Anticommutation bounds for the XY model on a polyhedron of 7 triangles and 3 pentagons

With Pauli matrices X, Y, Z on 10 sites, H is the sum of
2XᵢXⱼ − YᵢYⱼ on i–j = 1–2, 1–5, 1–9, 2–3, 2–4, 2–5, 3–4, 3–8, 4–5, 4–6, 5–6, 6–7, 7–8, 7–9, 7–10, 8–9, 8–10, 9–10
Bound its lowest eigenvalue E₀.

Bounds, including those on the stars' eigenvalues, are rounded outwards (lower ones down, upper ones up). Percentages come from the printed bounds.

The 36 terms alone give E₀ ≥ −18×2 − 18×1 = −54. If strings P anticommute in pairs, (Σ cP)² = Σ c². Split H into such groups, and add up their minima:
  2X₁X₂ − Y₁Y₅ ≥ −√5
  −Y₁Y₂ + 2X₁X₉ ≥ −√5
  2X₁X₅ − Y₄Y₅ ≥ −√5
  −Y₁Y₉ + 2X₉X₁₀ ≥ −√5
  2X₂X₃ − Y₃Y₈ ≥ −√5
  −Y₂Y₃ + 2X₂X₄ ≥ −√5
  −Y₂Y₄ + 2X₄X₆ ≥ −√5
  2X₂X₅ − Y₅Y₆ ≥ −√5
  −Y₂Y₅ + 2X₅X₆ ≥ −√5
  2X₃X₄ − Y₄Y₆ ≥ −√5
  −Y₃Y₄ + 2X₄X₅ ≥ −√5
  2X₃X₈ − Y₈Y₉ ≥ −√5
  2X₆X₇ − Y₇Y₉ ≥ −√5
  −Y₆Y₇ + 2X₇X₈ ≥ −√5
  −Y₇Y₈ + 2X₈X₁₀ ≥ −√5
  2X₇X₉ − Y₇Y₁₀ ≥ −√5
  2X₇X₁₀ − Y₉Y₁₀ ≥ −√5
  2X₈X₉ − Y₈Y₁₀ ≥ −√5
So E₀ ≥ −18×√5 ≥ −40.250.

Or split H into stars, each with half of each of one site's bonds. Their lowest eigenvalues are at least −3.233 for {1,3,6,10} and −4.175 for {2,4,5,7,8,9}, so E₀ ≥ −37.982.

From above, take a stabilizer state with Y₁Y₂ = Y₁Y₅ = Y₁Y₉ = Y₂Y₃ = Y₂Y₄ = Y₃Y₈ = Y₄Y₆ = Y₆Y₇ = Y₇Y₁₀ = +1. Then Y₂Y₅ = Y₁Y₂·Y₁Y₅ = +1, Y₃Y₄ = Y₂Y₃·Y₂Y₄ = +1, Y₄Y₅ = Y₁Y₂·Y₁Y₅·Y₂Y₄ = +1, Y₅Y₆ = Y₁Y₂·Y₁Y₅·Y₂Y₄·Y₄Y₆ = +1, Y₇Y₈ = Y₂Y₃·Y₂Y₄·Y₃Y₈·Y₄Y₆·Y₆Y₇ = +1, Y₇Y₉ = Y₁Y₂·Y₁Y₉·Y₂Y₄·Y₄Y₆·Y₆Y₇ = +1, Y₈Y₉ = Y₁Y₂·Y₁Y₉·Y₂Y₃·Y₃Y₈ = +1, Y₈Y₁₀ = Y₂Y₃·Y₂Y₄·Y₃Y₈·Y₄Y₆·Y₆Y₇·Y₇Y₁₀ = +1 and Y₉Y₁₀ = Y₁Y₂·Y₁Y₉·Y₂Y₄·Y₄Y₆·Y₆Y₇·Y₇Y₁₀ = +1. The other 18 terms average 0, as each anticommutes with one of these (X₁X₂ with Y₁Y₅, X₁X₅ with Y₁Y₂, X₁X₉ with Y₁Y₂, X₂X₃ with Y₁Y₂, X₂X₄ with Y₁Y₂, X₂X₅ with Y₁Y₂, X₃X₄ with Y₂Y₃, X₃X₈ with Y₂Y₃, …). So E₀ ≤ −18×1 = −18.

Diagonalization certifies −23.40774 ≤ E₀ ≤ −23.40773. Relative to that upper bound, the groups are 72% off, the stars 62% and the stabilizer state 23%. A moment bound minimizes ⟨H⟩ requiring only ⟨O†O⟩ ≥ 0, for O in the span of 1 and:
  the 30 single Paulis (36 moments after symmetry): E₀ ≥ −36.995, 58% off
  the 36 terms, knowing only which anticommute (Lovász): E₀ ≥ −40.250, 72% off
  the terms, with their true products (107 moments): E₀ ≥ −25.851, 10% off
  + all strings on a site or bond (423 moments, 0.4 s): E₀ ≥ −24.391, 4.2% off
  + products of touching terms (974 moments, 3 s): E₀ ≥ −23.486, 0.33% off
  + products of any two terms (2844 moments, 120 s): E₀ ≥ −23.40774, <0.001% off

Uncertified means of each type of term:
term | Lovász | last relaxation | a ground state
XX | −0.894 | −0.279 | −0.279
YY | 0.447 | 0.743 | 0.743